# Completing a square for each off-diagonal term: two C–N π bonds of the thiocyanate ion with its N–C–S angle at 125°

The thiocyanate ion (CNS⁻, SMILES N#C[S-]), with its N–C–S angle set to 125°. It lies in the xy plane. Bond lengths in Å: N–C 1.16. We keep 4 electrons in 4 atom-centred combinations of RHF/cc-pVDZ orbitals, and freeze the other 26. They are 1 = p(N), 2 = p(C), 3 = pz(N), 4 = pz(C). Only the repulsion integrals that round to at least 10 millihartree in size are kept, and the mean field of the others is included in h.

H = Σ h_pq E_pq + ½ Σ (pq|rs) (E_pq E_rs − δ_qr E_ps), where E_pq = a†_p↑ a_q↑ + a†_p↓ a_q↓. It is defined by these rounded integrals, in units of 5 millihartree, with h_pq = h_qp and (pq|rs) = (qp|rs) = (rs|pq). Any others are zero.
h11 = −327, h22 = −291, h33 = −327, h44 = −271, h12 = −34, h34 = −43
(11|11) = 145, (11|22) = 74, (11|33) = 129, (11|44) = 73, (22|22) = 128, (22|33) = 72, (22|44) = 111, (33|33) = 142, (33|44) = 74, (44|44) = 122
(13|13) = 7, (24|24) = 7, (34|34) = 2
(11|12) = −2, (22|12) = −2, (33|12) = −2, (44|12) = −2

Proved bounds are rounded outwards, the gaps between them come from the printed numbers, and a number after “at most” is rounded up. Means, estimates and other approximate numbers below are rounded one at a time, so a list of them can miss its exact total in the last digit, and one that shows as zero may just be small. The bounds and gains that are used to compare choices come from unrounded coefficients, so a proof with rounded ones can differ from them. Choices that are combined are tuned again together, so their gains do not simply add.

The aim is to bound the lowest energy E with two up and two down electrons from below, by using the Cauchy–Schwarz inequality to trade every term that moves electrons for terms that only count them.

## A trial state

H is small enough to diagonalize numerically, so we use the ground state and its energy to choose a short trial state, allowing up to nine configurations and 30 determinants in all. For an upper bound, mix these configurations, where |↑↓20⟩ means a†_1↑ a†_2↓ a†_3↑ a†_3↓ acting on the vacuum, and so on:
φ1 = |↑↓↑↓⟩ − |↑↓↓↑⟩ − |↓↑↑↓⟩ + |↓↑↓↑⟩
φ2 = |↑↓20⟩ − |↓↑20⟩
φ3 = |0220⟩
φ4 = |02↑↓⟩ − |02↓↑⟩
φ5 = |20↑↓⟩ − |20↓↑⟩
φ6 = |↑↓02⟩ − |↓↑02⟩
φ7 = |2020⟩
φ8 = |2002⟩
φ9 = |0202⟩
The determinant |↑↓↑↓⟩ has the energy −327 − 291 − 327 − 271 + 74 + 129 + 73 + 72 + 111 + 74 − 7 − 7 = −697. By the Slater–Condon rules, the lower triangle of ⟨φi|H + 697|φj⟩ is
φ1: 36
φ2: −172, 72
φ3: 0, −80, 19
φ4: −160, 0, −86, 160
φ5: −160, 0, 0, 0, 126
φ6: −172, 4, 0, 0, 0, 188
φ7: 0, −80, 0, 0, −86, 0, 178
φ8: 0, 0, 0, 0, −86, −80, 2, 60
φ9: 0, 0, 2, −86, 0, −80, 0, 0, 253
Take ψ = 48 φ1 + 47 φ2 + 50 φ3 + 34 φ4 + 35 φ5 + 28 φ6 + 23 φ7 + 30 φ8 + 14 φ9. Then ⟨ψ|H + 697|ψ⟩ = −2747620 and ⟨ψ|ψ⟩ = 24089, so E ≤ −697 − 2747620/24089 ≤ −811.06.

## The terms to pay for

Write a1 = a_1↑ and b1 = a_1↓, x1 = a1†a1 and y1 = b1†b1 for their occupations, x1′ = 1 − x1, and so on. Let D be the part of H that is diagonal in these occupations. The ground state can be taken even or odd under reversing all spins. Then a term and its mirror image have the same mean, so we add their coefficients, and we average over each determinant and its mirror image. Measured from −697, D has the values
|↑↓↑↓⟩ 0, |↑2↓0⟩ 10, |↑↑↓↓⟩ 12, |↑↓↓↑⟩ 14, |0220⟩ 19, |0↑2↓⟩ 24, |2200⟩ 30, |2↑0↓⟩ 31, |↑↓20⟩ 36, |2↑↓0⟩ 41, |↑0↓2⟩ 44, |↑02↓⟩ 57, |0022⟩ 57, |2002⟩ 60, |20↑↓⟩ 61, |02↑↓⟩ 78, |↑20↓⟩ 81, |0↑↓2⟩ 92, |↑↓02⟩ 94, |2020⟩ 178, |0202⟩ 253

The amplitude of a single hop can depend on the other occupations. Wherever the hop can act, we can rewrite it by using x + x′ = 1 and the fixed numbers of electrons: the x add up to 2 and the y add up to 2. We choose the form whose pieces will be cheapest, which usually means factors that are rarely 1 in ψ:
a2†a1: −68 − 4 y1 − 4 y2 − 4 x3 − 4 y3 − 4 x4 − 4 y4 becomes −80 y1′ − 80 y1
a4†a3: −86 becomes −86 y3′ − 86 y3

The rest of H is then Σ t (X + X†), with these terms.

| term | X | t | 2t ⟨X⟩ in ψ |
| --- | --- | --- | --- |
| 1 | a1†b3†b1a3 | 7 | 0.00 |
| 2 | a2†b4†b2a4 | 7 | 0.00 |
| 3 | a3†b3†b1a1 | 7 | 0.00 |
| 4 | a3†b4†b3a4 | 2 | 1.16 |
| 5 | a4†b4†b2a2 | 7 | 0.00 |
| 6 | a4†b4†b3a3 | 2 | 0.67 |
| 7 | y1a2†a1 | −80 | −35.08 |
| 8 | y1′a2†a1 | −80 | −39.89 |
| 9 | y3a4†a3 | −86 | −50.10 |
| 10 | y3′a4†a3 | −86 | −30.09 |

## Choosing how to factor each term

If X = ±A†B, and α and β are positive with αβ ≥ t², then
α A†A + β B†B + t (X + X†) = (αA ± tB)†(αA ± tB)/α + (β − t²/α) B†B ≥ 0.
So the term can be traded for −α A†A − β B†B, which is diagonal. In a state where these two have the means p and q, the best ratio is α/β = q/p, and the trade costs 2|t| √(pq). We want the factoring with the smallest pq, among those with at most two fermion operators in each factor. To estimate p and q, use ψ, adding 0.001 to the probability of every determinant, without normalizing again, so that none is free.

Term 1, a1†b3†b1a3:
(b3a1)†(b1a3): ⟨x1y3⟩ ≈ 0.269 and ⟨x3y1⟩ ≈ 0.269, which costs about 3.77
−(b1†a1)†(b3†a3): ⟨x1y1′⟩ ≈ 0.325 and ⟨x3y3′⟩ ≈ 0.299, which costs about 4.36
(a3†a1)†(b3†b1): ⟨x1x3′⟩ ≈ 0.2284 and ⟨y1y3′⟩ ≈ 0.2284, which costs about 3.20
(b1†b3)†(a1†a3): ⟨y1′y3⟩ ≈ 0.3511 and ⟨x1′x3⟩ ≈ 0.3511, which costs about 4.92
−(a3†b3)†(a1†b1): ⟨x3′y3⟩ ≈ 0.299 and ⟨x1′y1⟩ ≈ 0.325, which costs about 4.36
(a3†b1†)†(a1†b3†): ⟨x3′y1′⟩ ≈ 0.1933 and ⟨x1′y3′⟩ ≈ 0.1933, which costs about 2.71
Take (a3†b1†)†(a1†b3†).

Term 8, y1′a2†a1:
(b1†a2)†(b1†a1): ⟨x2y1′⟩ ≈ 0.2169 and ⟨x1y1′⟩ ≈ 0.3245, which costs about 42.45
−(a1†b1†)†(a2†b1†): ⟨x1′y1′⟩ ≈ 0.2169 and ⟨x2′y1′⟩ ≈ 0.3245, which costs about 42.45
(y1′)†(a2†a1): ⟨y1′⟩ ≈ 0.541 and ⟨x1x2′⟩ ≈ 0.489, which costs about 82.29
(a1†a2)†(y1′): ⟨x1′x2⟩ ≈ 0.53543 and ⟨y1′⟩ ≈ 0.54143, which costs about 86.15
Take (b1†a2)†(b1†a1).

Term 9, y3a4†a3:
(b3a4)†(b3a3): ⟨x4y3⟩ ≈ 0.29913 and ⟨x3y3⟩ ≈ 0.31815, which costs about 53.06
−(a3†b3)†(a4†b3): ⟨x3′y3⟩ ≈ 0.29913 and ⟨x4′y3⟩ ≈ 0.31815, which costs about 53.06
(y3)†(a4†a3): ⟨y3⟩ ≈ 0.61728 and ⟨x3x4′⟩ ≈ 0.61128, which costs about 105.65
(a3†a4)†(y3): ⟨x3′x4⟩ ≈ 0.41272 and ⟨y3⟩ ≈ 0.61728, which costs about 86.82
Take (b3a4)†(b3a3).

## Balancing the squares

Factor the other terms by the same rule. The bound will be the lowest value of what is left of D, so no determinant may be lowered too far. Each proof is tuned with a small margin for rounding and a slight preference for small α and β, which can lower its bound a little. With the ratios that suit ψ, |2002⟩ would be left at about −208.7. Shifting the ratios numerically, to make the lowest value as high as possible, gives these.

| term | t | X | α A†A | β B†B | slack in ψ |
| --- | --- | --- | --- | --- | --- |
| 1 | 7 | (a3†b1†)†(a1†b3†) | 7 x3′y1′ | 7 x1′y3′ | 2.58 |
| 2 | 7 | (b4a2)†(b2a4) | 7 x2y4 | 7 x4y2 | 2.58 |
| 3 | 7 | (a1†b1†)†(a3†b3†) | 7 x1′y1′ | 7 x3′y3′ | 2.23 |
| 4 | 2 | (b4a3)†(b3a4) | 2 x3y4 | 2 x4y3 | 2.32 |
| 5 | 7 | (b4a4)†(b2a2) | 7 x4y4 | 7 x2y2 | 2.23 |
| 6 | 2 | (b4a4)†(b3a3) | 2 x4y4 | 2 x3y3 | 1.51 |
| 7 | −80 | (b1a2)†(b1a1) | 80 x2y1 | 80 x1y1 | 3.05 |
| 8 | −80 | (b1†a2)†(b1†a1) | 80 x2y1′ | 80 x1y1′ | 1.98 |
| 9 | −86 | (b3a4)†(b3a3) | 85.91 x4y3 | 86.1 x3y3 | 1.44 |
| 10 | −86 | (b3†a4)†(b3†a3) | 86 x4y3′ | 86 x3y3′ | 4.37 |

What is left of D is
|↑↓↑↓⟩ −167.955, |↑2↓0⟩ −167, |↑↑↓↓⟩ −168, |↑↓↓↑⟩ −167.955, |0220⟩ −163.1, |0↑2↓⟩ −163.055, |2200⟩ −144, |2↑0↓⟩ −146, |↑↓20⟩ −132.1, |2↑↓0⟩ −122, |↑0↓2⟩ −142.955, |↑02↓⟩ −116.055, |0022⟩ −137.01, |2002⟩ −122, |20↑↓⟩ −106.955, |02↑↓⟩ −117.955, |↑20↓⟩ −110, |0↑↓2⟩ −108.955, |↑↓02⟩ −102, |2020⟩ 9.9, |0202⟩ 29
Its lowest value gives E ≥ −697 − 168 = −865. That is at most 53.94 below the upper bound. The slacks in the table account for 24.29, and determinants that are left above the lowest for 29.65.

## Looking for better squares

No ratios can do much better with these squares, because they can't rule out a mixture of determinants with about these probabilities, each including its mirror image, in which the terms lower the energy by as much as the squares allow:
|↑↑↓↓⟩ 1.000
These are rounded, and any under 0.000001 are left out, so they may not add up to exactly 1.

A new square can help only if it rules that mixture out.
- Another factoring can help only if its pq is smaller for the mixture.
- Putting 1 = a†a + aa† between A† and B, for any spin orbital, gives factors with one more fermion operator, which lower fewer determinants.
- A square of two products lets its term lower the energy, whatever its sign in ψ. If the term doesn't really lower the energy, add a third product that cancels the other two on ψ. Its cross terms change other terms' coefficients.

For each term, we scan all the other factorings, and all the ways to insert 1 just once in its present factoring, to find which cost least for the mixture. We also scan the terms' factors for a third product that cancels well. The candidates are the most promising few of each kind, judged by their costs and by the terms' signs in ψ.

With the best unrounded ratios, the squares so far give about −865.00. Here are the candidates that the scan picks, with costs from the unrounded probabilities, and each with the rise from that when all the ratios are balanced again (computed, not proved).
1. Insert x2 + x2′ in term 1, for (a3†b1†a2)†(a1†b3†a2) − (a2†a3†b1†)†(a1†a2†b3†). Its cost for the mixture goes from 7.00 to 0.00. Rise: 4.07.
2. Square b4a3 + b3a4 − 1.9 b3a3 for term 4. That term's full cost for the mixture is 0.00, and it contributes 1.16 in ψ. Rise: 0.00.
3. Factor some of term 8 as −(a1†b1†)†(a2†b1†). Its cost for the mixture goes from 80.00 to 0.00. Rise: 6.11.
4. Insert x2 + x2′ in term 8, for −(x2b1†)†(a2†b1†a1). Its cost for the mixture goes from 80.00 to 0.03. Rise: 8.90.
5. Factor some of term 10 as −(a3†b3†)†(a4†b3†). Its cost for the mixture goes from 86.00 to 0.00. Rise: 6.93.
6. Insert x3 + x3′ in term 10, for −(a3†b3†a4)†(x3b3†). Its cost for the mixture goes from 86.00 to 0.02. Rise: 8.90.
7. Square b3†a4 − b3†a3 − 0.4 b4†a3 for term 10. That term's full cost for the mixture is 86.00, and it contributes −30.09 in ψ. Rise: 0.00.
We add them in turn, largest rise first, and keep up to four that each gain more than 0.03 plus 6% of the gap to the upper bound, both alone and on top of those already kept. If together they close less than 15% of that gap, we keep none.
Take candidate 4, for a bound of about −856.10.

We scan again, and try seven candidates, but none adds enough to keep. The best would raise the bound by about 3.56 (computed, not proved).

## The improved proof

| term | t | X | α A†A | β B†B | slack in ψ |
| --- | --- | --- | --- | --- | --- |
| 1 | 7 | (a3†b1†)†(a1†b3†) | 7 x3′y1′ | 7 x1′y3′ | 2.58 |
| 2 | 7 | (b4a2)†(b2a4) | 7 x2y4 | 7 x4y2 | 2.58 |
| 3 | 7 | (a1†b1†)†(a3†b3†) | 5.83 x1′y1′ | 8.41 x3′y3′ | 2.14 |
| 4 | 2 | (b4a3)†(b3a4) | 2 x3y4 | 2 x4y3 | 2.32 |
| 5 | 7 | (b4a4)†(b2a2) | 6.13 x4y4 | 8 x2y2 | 2.34 |
| 6 | 2 | (b4a4)†(b3a3) | 15 x4y4 | 0.27 x3y3 | 2.41 |
| 7 | −80 | (b1a2)†(b1a1) | 73.15 x2y1 | 87.5 x1y1 | 2.09 |
| 8 | −80 | −(x2b1†)†(a2†b1†a1) | 78.73 x2y1′ | 81.3 x1x2′y1′ | 2.13 |
| 9 | −86 | (b3a4)†(b3a3) | 86.6 x4y3 | 85.41 x3y3 | 1.43 |
| 10 | −86 | (b3†a4)†(b3†a3) | 101 x4y3′ | 73.23 x3y3′ | 2.33 |

What is left of D is
|↑↓↑↓⟩ −159.14, |↑2↓0⟩ −117.555, |↑↑↓↓⟩ −128.48, |↑↓↓↑⟩ −159.14, |0220⟩ −159.24, |0↑2↓⟩ −159.175, |2200⟩ −147.06, |2↑0↓⟩ −158.985, |↑↓20⟩ −126.905, |2↑↓0⟩ −119.69, |↑0↓2⟩ −157.195, |↑02↓⟩ −114.63, |0022⟩ −146.24, |2002⟩ −158.04, |20↑↓⟩ −108.415, |02↑↓⟩ −110.475, |↑20↓⟩ −75.85, |0↑↓2⟩ −120.74, |↑↓02⟩ −127.765, |2020⟩ 4.82, |0202⟩ 1.9
Its lowest value gives E ≥ −697 − 159.24 = −856.24. That is at most 45.18 below the upper bound. The slacks in the table account for 22.35, and determinants that are left above the lowest for 22.83.

## Result

So −856.24 ≤ E ≤ −811.06 is proved for this Hamiltonian. The window is 45.18 wide (about 226 millihartree), against the 114.06 by which the upper bound lies below the lowest determinant. Diagonalizing in floating point gives E ≈ −811.66, which isn't part of the proof.

# The same method for two C–N π bonds of the thiocyanate ion with its N–C–S angle at 145°

The thiocyanate ion (CNS⁻, SMILES N#C[S-]), with its N–C–S angle set to 145°. It lies in the xy plane. Bond lengths in Å: N–C 1.16. We keep 4 electrons in 4 atom-centred combinations of RHF/cc-pVDZ orbitals, and freeze the other 26. They are 1 = p(N), 2 = p(C), 3 = pz(N), 4 = pz(C). Only the repulsion integrals that round to at least 10 millihartree in size are kept, and the mean field of the others is included in h.

H = Σ h_pq E_pq + ½ Σ (pq|rs) (E_pq E_rs − δ_qr E_ps), where E_pq = a†_p↑ a_q↑ + a†_p↓ a_q↓. It is defined by these rounded integrals, in units of 5 millihartree, with h_pq = h_qp and (pq|rs) = (qp|rs) = (rs|pq). Any others are zero.
h11 = −330, h22 = −281, h33 = −331, h44 = −272, h12 = −42, h34 = −44
(11|11) = 142, (11|22) = 75, (11|33) = 128, (11|44) = 73, (22|22) = 126, (22|33) = 73, (22|44) = 111, (33|33) = 142, (33|44) = 75, (44|44) = 123
(13|13) = 7, (24|24) = 7, (34|34) = 2

The aim is to bound the lowest energy E with two up and two down electrons from below, by using the Cauchy–Schwarz inequality to trade every term that moves electrons for terms that only count them.

## A trial state

H is small enough to diagonalize numerically, so we use the ground state and its energy to choose a short trial state, allowing up to nine configurations and 30 determinants in all. For an upper bound, mix these configurations, where |↑↓20⟩ means a†_1↑ a†_2↓ a†_3↑ a†_3↓ acting on the vacuum, and so on:
φ1 = |↑↓↑↓⟩ − |↑↓↓↑⟩ − |↓↑↑↓⟩ + |↓↑↓↑⟩
φ2 = |↑↓20⟩ − |↓↑20⟩
φ3 = |20↑↓⟩ − |20↓↑⟩
φ4 = |2020⟩
φ5 = |↑↓02⟩ − |↓↑02⟩
φ6 = |2002⟩
φ7 = |02↑↓⟩ − |02↓↑⟩
φ8 = |0220⟩
φ9 = |0202⟩
The determinant |↑↓↑↓⟩ has the energy −330 − 281 − 331 − 272 + 75 + 128 + 73 + 73 + 111 + 75 − 7 − 7 = −693. By the Slater–Condon rules, the lower triangle of ⟨φi|H + 693|φj⟩ is
φ1: 36
φ2: −176, 64
φ3: −168, 0, 88
φ4: 0, −84, −88, 153
φ5: −176, 4, 0, 0, 194
φ6: 0, 0, −88, 2, −84, 46
φ7: −168, 0, 0, 0, 0, 0, 184
φ8: 0, −84, 0, 0, 0, 0, −88, 29
φ9: 0, 0, 0, 0, −84, 0, −88, 2, 266
Take ψ = 50 φ1 + 48 φ2 + 43 φ3 + 28 φ4 + 29 φ5 + 37 φ6 + 32 φ7 + 45 φ8 + 13 φ9. Then ⟨ψ|H + 693|ψ⟩ = −3210085 and ⟨ψ|ψ⟩ = 26383, so E ≤ −693 − 3210085/26383 ≤ −814.67.

## The terms to pay for

The ground state can be taken even or odd under reversing all spins. Then a term and its mirror image have the same mean, so we add their coefficients, and we average over each determinant and its mirror image. Measured from −693, D has the values
|↑↓↑↓⟩ 0, |↑↑↓↓⟩ 12, |↑↓↓↑⟩ 14, |↑2↓0⟩ 20, |0↑2↓⟩ 25, |0220⟩ 29, |2↑0↓⟩ 29, |↑↓20⟩ 32, |↑0↓2⟩ 33, |2↑↓0⟩ 35, |2200⟩ 39, |↑02↓⟩ 41, |20↑↓⟩ 42, |2002⟩ 46, |0022⟩ 48, |02↑↓⟩ 90, |↑20↓⟩ 93, |0↑↓2⟩ 96, |↑↓02⟩ 97, |2020⟩ 153, |0202⟩ 266

The amplitude of a single hop can depend on the other occupations. Wherever the hop can act, we can rewrite it by using x + x′ = 1 and the fixed numbers of electrons: the x add up to 2 and the y add up to 2. We choose the form whose pieces will be cheapest, which usually means factors that are rarely 1 in ψ:
a2†a1: −84 becomes −84 y1′ − 84 y1
a4†a3: −88 becomes −88 y3′ − 88 y3

The rest of H is then Σ t (X + X†), with these terms.

| term | X | t | 2t ⟨X⟩ in ψ |
| --- | --- | --- | --- |
| 1 | a1†b3†b1a3 | 7 | 0.00 |
| 2 | a2†b4†b2a4 | 7 | 0.00 |
| 3 | a3†b3†b1a1 | 7 | 0.00 |
| 4 | a3†b4†b3a4 | 2 | 1.19 |
| 5 | a4†b4†b2a2 | 7 | 0.00 |
| 6 | a4†b4†b3a3 | 2 | 0.67 |
| 7 | y1a2†a1 | −84 | −42.77 |
| 8 | y1′a2†a1 | −84 | −36.53 |
| 9 | y3a4†a3 | −88 | −49.66 |
| 10 | y3′a4†a3 | −88 | −32.73 |

## Choosing how to factor each term

Term 1, a1†b3†b1a3:
(b3a1)†(b1a3): ⟨x1y3⟩ ≈ 0.291 and ⟨x3y1⟩ ≈ 0.291, which costs about 4.07
−(b1†a1)†(b3†a3): ⟨x1y1′⟩ ≈ 0.3177 and ⟨x3y3′⟩ ≈ 0.3074, which costs about 4.38
(a3†a1)†(b3†b1): ⟨x1x3′⟩ ≈ 0.261 and ⟨y1y3′⟩ ≈ 0.261, which costs about 3.65
(b1†b3)†(a1†a3): ⟨y1′y3⟩ ≈ 0.310 and ⟨x1′x3⟩ ≈ 0.310, which costs about 4.34
−(a3†b3)†(a1†b1): ⟨x3′y3⟩ ≈ 0.3074 and ⟨x1′y1⟩ ≈ 0.3177, which costs about 4.38
(a3†b1†)†(a1†b3†): ⟨x3′y1′⟩ ≈ 0.181 and ⟨x1′y3′⟩ ≈ 0.181, which costs about 2.53
Take (a3†b1†)†(a1†b3†).

Term 7, y1a2†a1:
(b1a2)†(b1a1): ⟨x2y1⟩ ≈ 0.3177 and ⟨x1y1⟩ ≈ 0.2308, which costs about 45.49
−(a1†b1)†(a2†b1): ⟨x1′y1⟩ ≈ 0.3177 and ⟨x2′y1⟩ ≈ 0.2308, which costs about 45.49
(y1)†(a2†a1): ⟨y1⟩ ≈ 0.5485 and ⟨x1x2′⟩ ≈ 0.5425, which costs about 91.64
(a1†a2)†(y1): ⟨x1′x2⟩ ≈ 0.482 and ⟨y1⟩ ≈ 0.548, which costs about 86.34
Take (b1a2)†(b1a1).

Term 9, y3a4†a3:
(b3a4)†(b3a3): ⟨x4y3⟩ ≈ 0.3074 and ⟨x3y3⟩ ≈ 0.2901, which costs about 52.56
−(a3†b3)†(a4†b3): ⟨x3′y3⟩ ≈ 0.3074 and ⟨x4′y3⟩ ≈ 0.2901, which costs about 52.56
(y3)†(a4†a3): ⟨y3⟩ ≈ 0.59754 and ⟨x3x4′⟩ ≈ 0.59154, which costs about 104.64
(a3†a4)†(y3): ⟨x3′x4⟩ ≈ 0.4325 and ⟨y3⟩ ≈ 0.5975, which costs about 89.47
Take (b3a4)†(b3a3).

## Balancing the squares

Factor the other terms by the same rule. With the ratios that suit ψ, |2002⟩ would be left at about −206.3. Shifting the ratios numerically, to make the lowest value as high as possible, gives these.

| term | t | X | α A†A | β B†B | slack in ψ |
| --- | --- | --- | --- | --- | --- |
| 1 | 7 | (a3†b1†)†(a1†b3†) | 7 x3′y1′ | 7 x1′y3′ | 2.41 |
| 2 | 7 | (b4a2)†(b2a4) | 7 x2y4 | 7 x4y2 | 2.41 |
| 3 | 7 | (a1†b1†)†(a3†b3†) | 7 x1′y1′ | 7 x3′y3′ | 1.98 |
| 4 | 2 | (b4a3)†(b3a4) | 2 x3y4 | 2 x4y3 | 2.39 |
| 5 | 7 | (b4a4)†(b2a2) | 7 x4y4 | 7 x2y2 | 1.98 |
| 6 | 2 | (b4a4)†(b3a3) | 2 x4y4 | 2 x3y3 | 1.47 |
| 7 | −84 | (b1a2)†(b1a1) | 83.91 x2y1 | 84.1 x1y1 | 1.78 |
| 8 | −84 | (b1†a2)†(b1†a1) | 84 x2y1′ | 84 x1y1′ | 2.91 |
| 9 | −88 | (b3a4)†(b3a3) | 87.91 x4y3 | 88.1 x3y3 | 1.34 |
| 10 | −88 | (b3†a4)†(b3†a3) | 88 x4y3′ | 88 x3y3′ | 4.27 |

What is left of D is
|↑↓↑↓⟩ −173.91, |↑↑↓↓⟩ −174, |↑↓↓↑⟩ −173.91, |↑2↓0⟩ −163.955, |0↑2↓⟩ −167.055, |0220⟩ −159.1, |2↑0↓⟩ −155.055, |↑↓20⟩ −142.055, |↑0↓2⟩ −158.955, |2↑↓0⟩ −135.055, |2200⟩ −143.01, |↑02↓⟩ −137.055, |20↑↓⟩ −132.055, |2002⟩ −142.1, |0022⟩ −150.01, |02↑↓⟩ −111.955, |↑20↓⟩ −104.955, |0↑↓2⟩ −109.955, |↑↓02⟩ −104.955, |2020⟩ −21.2, |0202⟩ 36
Its lowest value gives E ≥ −693 − 174 = −867. That is at most 52.33 below the upper bound. The slacks in the table account for 22.94, and determinants that are left above the lowest for 29.40. Rounding accounts for the remaining −0.01.

## Looking for better squares

No ratios can do much better with these squares, because they can't rule out a mixture of determinants with about these probabilities, each including its mirror image, in which the terms lower the energy by as much as the squares allow:
|↑↑↓↓⟩ 1.000
These are rounded, and any under 0.000001 are left out, so they may not add up to exactly 1.

With the best unrounded ratios, the squares so far give about −867.00. Here are the candidates that the scan picks, with costs from the unrounded probabilities, and each with the rise from that when all the ratios are balanced again (computed, not proved).
1. Insert x2 + x2′ in term 1, for (a3†b1†a2)†(a1†b3†a2) − (a2†a3†b1†)†(a1†a2†b3†). Its cost for the mixture goes from 7.00 to 0.00. Rise: 4.09.
2. Square b4a3 + b3a4 − 2 b3a3 for term 4. That term's full cost for the mixture is 0.00, and it contributes 1.19 in ψ. Rise: 0.00.
3. Factor some of term 8 as −(a1†b1†)†(a2†b1†). Its cost for the mixture goes from 84.00 to 0.00. Rise: 6.21.
4. Insert x1 + x1′ in term 8, for −(a1†b1†a2)†(x1b1†). Its cost for the mixture goes from 84.00 to 0.01. Rise: 8.78.
5. Square b3a4 − b3a3 − 0.05 b4a3 for term 9. That term's full cost for the mixture is 0.00, and it contributes −49.66 in ψ. Rise: 0.00.
6. Factor some of term 10 as −(a3†b3†)†(a4†b3†). Its cost for the mixture goes from 88.00 to 0.00. Rise: 6.79.
7. Insert x3 + x3′ in term 10, for −(a3†b3†a4)†(x3b3†). Its cost for the mixture goes from 88.00 to 0.01. Rise: 8.78.
8. Square b3†a4 − b3†a3 − 0.41 b4†a3 for term 10. That term's full cost for the mixture is 88.00, and it contributes −32.73 in ψ. Rise: 0.00.
Take candidate 4, for a bound of about −858.22.

We scan again, and try eight candidates, but none adds enough to keep. The best would raise the bound by about 3.71 (computed, not proved).

## The improved proof

| term | t | X | α A†A | β B†B | slack in ψ |
| --- | --- | --- | --- | --- | --- |
| 1 | 7 | (a3†b1†)†(a1†b3†) | 7 x3′y1′ | 7 x1′y3′ | 2.41 |
| 2 | 7 | (b4a2)†(b2a4) | 7 x2y4 | 7 x4y2 | 2.41 |
| 3 | 7 | (a1†b1†)†(a3†b3†) | 6.11 x1′y1′ | 8.02 x3′y3′ | 1.96 |
| 4 | 2 | (b4a3)†(b3a4) | 2 x3y4 | 2 x4y3 | 2.39 |
| 5 | 7 | (b4a4)†(b2a2) | 3.46 x4y4 | 14.2 x2y2 | 2.71 |
| 6 | 2 | (b4a4)†(b3a3) | 9.7 x4y4 | 0.42 x3y3 | 1.97 |
| 7 | −84 | (b1a2)†(b1a1) | 78.32 x2y1 | 90.1 x1y1 | 1.39 |
| 8 | −84 | −(a1†b1†a2)†(x1b1†) | 84.9 x1′x2y1′ | 83.11 x1y1′ | 2.78 |
| 9 | −88 | (b3a4)†(b3a3) | 87.61 x4y3 | 88.4 x3y3 | 1.34 |
| 10 | −88 | (b3†a4)†(b3†a3) | 99.8 x4y3′ | 77.6 x3y3′ | 2.60 |

What is left of D is
|↑↓↑↓⟩ −165.32, |↑↑↓↓⟩ −132.255, |↑↓↓↑⟩ −165.32, |↑2↓0⟩ −120.715, |0↑2↓⟩ −165.185, |0220⟩ −165.03, |2↑0↓⟩ −165.18, |↑↓20⟩ −137.535, |↑0↓2⟩ −163.22, |2↑↓0⟩ −133.06, |2200⟩ −151.64, |↑02↓⟩ −135.18, |20↑↓⟩ −132.705, |2002⟩ −165.08, |0022⟩ −151.7, |02↑↓⟩ −113.815, |↑20↓⟩ −73.835, |0↑↓2⟩ −114.225, |↑↓02⟩ −118.695, |2020⟩ −25.92, |0202⟩ 11.81
Its lowest value gives E ≥ −693 − 165.32 = −858.32. That is at most 43.65 below the upper bound. The slacks in the table account for 21.96, and determinants that are left above the lowest for 21.71. Rounding accounts for the remaining −0.02.

## Result

So −858.32 ≤ E ≤ −814.67 is proved for this Hamiltonian. The window is 43.65 wide (about 218 millihartree), against the 121.67 by which the upper bound lies below the lowest determinant. Diagonalizing in floating point gives E ≈ −815.23, which isn't part of the proof.